Two qubits with Heisenberg exchange, and one mode with transverse coupling

With Pauli matrices X, Y, Z and an untruncated oscillator a, in units of a's quantum,
H = 0.5(Z₁ + Z₂) − 0.5(X₁X₂ + Y₁Y₂ + Z₁Z₂) + a†a + (X₁ + X₂)(a + a†).
Bound the ground energy E from below, by sums of squares and by constraints on the ground state's moments.

Bounds are rounded outwards (lower ones down, upper ones up). Gaps and percentages come from the printed numbers, unless stated otherwise.

H is real and commutes with Z₁Z₂(−1)^(a†a) and the relabelling (2 → 1, 1 → 2). A Ritz state with up to 20 quanta gives E ≤ −4.566790, which is S ≈ 3.07 below the uncoupled level at −1.500. Dropping the square A†A with A = X₁ + X₂ + a leaves −2 + 0.5(Z₁ + Z₂) − 2.5X₁X₂ − 0.5(Y₁Y₂ + Z₁Z₂), so E ≥ −4.7361, a gap of 0.055 S.

Any other squares A†A may be dropped too, if what remains acts on the qubits alone. Letting A combine a, a† and qubit operators of the same symmetry gives −4.5954, closing 83% of that gap. Further terms in A, the best pair first, with the runners-up in brackets:
X₁X₂a and X₁X₂a†: −4.5708, 98% closed (in their place, the pair with Z₁Z₂a would reach about −4.5825 and that with Y₁Y₂a −4.5828).

Pruned and rounded, such a certificate is H = R + Σ Qᵢⱼvᵢ†vⱼ, with Q positive semidefinite and given by its lower triangle:
v = (X₁ + X₂, i(Y₁ + Y₂), a, a†, X₁X₂a, X₁X₂a†),
Q = [1; −0.134, 0.018; 0.5, −0.067, 0.25; 0.5, −0.067, 0.25, 0.25; 0.5, −0.067, 0.25, 0.25, 0.25; −0.5, 0.067, −0.25, −0.25, −0.25, 0.25].
Expanding reproduces H's terms with oscillators, here up to adjoints and relabelling:
X₁a: 0.5 + 0.5 + 0.5 − 0.5 = 1
a†a: 0.25 + 0.25 + 0.25 + 0.25 = 1
iY₁a: 0.067 − 0.067 = 0
X₁Z₂a: 0.067 − 0.067 = 0
a²: 0.25 − 0.25 = 0
X₁X₂a²: −0.25 + 0.25 = 0
X₁X₂a†a: 2·0.25 − 2·0.25 = 0
What remains is R = −2.536 + 0.232(Z₁ + Z₂) − 2X₁X₂ − 0.536Y₁Y₂ − 0.5Z₁Z₂, whose lowest eigenvalue gives E ≥ −4.572. This short version closes 97% of the first gap.

Allowing every A that is linear in the oscillator is the same as minimizing ⟨H⟩ over moments of degree 2 with all ⟨A†A⟩ ≥ 0, and gives −4.5707. An eigenstate also has ⟨[H, O]⟩ = 0, which that optimum violates. Of the most violated cases, these four gain most, with shares from unrounded bounds:
[H, X₁Z₂a] = −Z₂ − iX₁Y₂ − i(Y₁a − Y₂a) − X₁Z₂a + iY₁Z₂a − 2i(X₁Y₂a² + X₁Y₂a†a) has the mean −0.21. Imposed alone, it closes 37% of what is left.
[H, iY₁a] = −Z₁ − iY₁X₂ + X₁a − iY₁a − X₁Z₂a + Z₁X₂a − 2(Z₁a² + Z₁a†a) has the mean 0.21. Imposed alone, it closes 8.9% of what is left.
[H, X₁X₂a²] = −2(X₁a + X₂a) − 2X₁X₂a² + i(X₁Y₂a² + Y₁X₂a²) has the mean 0.12. Imposed alone, it closes 7.9% of what is left.
[H, X₁a] = −1 − X₁X₂ − X₁a + iY₁a − i(Y₁Z₂a − Z₁Y₂a) has the mean −0.0016. Imposed alone, it closes under 1% of what is left.
A ground state has ⟨O†[H, O]⟩ ≥ 0 as well, since O cannot lower its energy. One case limits the fourth moment:
O = a²: ⟨2(X₁a†²a + X₂a†²a) + 2a†²a²⟩ ≤ 0.

In the table O runs over the products whose commutator fits the degree, and ⟨Oᵢ†[H, Oⱼ]⟩ is a positive matrix.
constraints | moments | lower bound | gap/S | time
degree 2: squares | 19 | −4.5707 | 0.0013 | 10 ms
and [H, O] | 19 | −4.56771 | 3.0e-4 | 10 ms
and O†[H, O] | 19 | −4.56745 | 2.1e-4 | 30 ms
degree 4: squares alone | 44 | −4.5707 | 0.0013 | 40 ms
and O†[H, O] for O = a² | 44 | −4.5684 | 5.2e-4 | 30 ms
and [H, O] | 44 | −4.56716 | 1.2e-4 | 30 ms
and O†[H, O] | 44 | −4.566863* | 2.4e-5 | 0.1 s
*Proved, but the solver was too inaccurate to tell whether these constraints give more.
Squares of degree 4 alone gain nothing, as their quartic terms cannot cancel. The solver's residuals are bounded with the ground state's ‖aᵏψ‖ ≤ 2ᵏ, which follows from taking those powers for O. Maximizing ⟨H⟩ under the last row's constraints gives E ≤ −4.56661 with no trial state.

With ⟨H⟩ held below the Ritz bound, the sixth row encloses these moments of the equal mixture of ground states:
moment | first row's optimum (uncertified) | proved
⟨Z₁⟩ | −0.141 | [−0.137, −0.133]
⟨X₁X₂⟩ | 0.981 | [0.979, 0.981]
⟨Y₁Y₂⟩ | −0.053 | [−0.005, 0.000]
⟨Z₁Z₂⟩ | 0.072 | [0.019, 0.026]
⟨X₁a⟩ | −1.960 | [−1.965, −1.957]
⟨a²⟩ | 3.921 | [3.91, 3.93]
⟨a†a⟩ | 3.912 | [3.90, 3.93]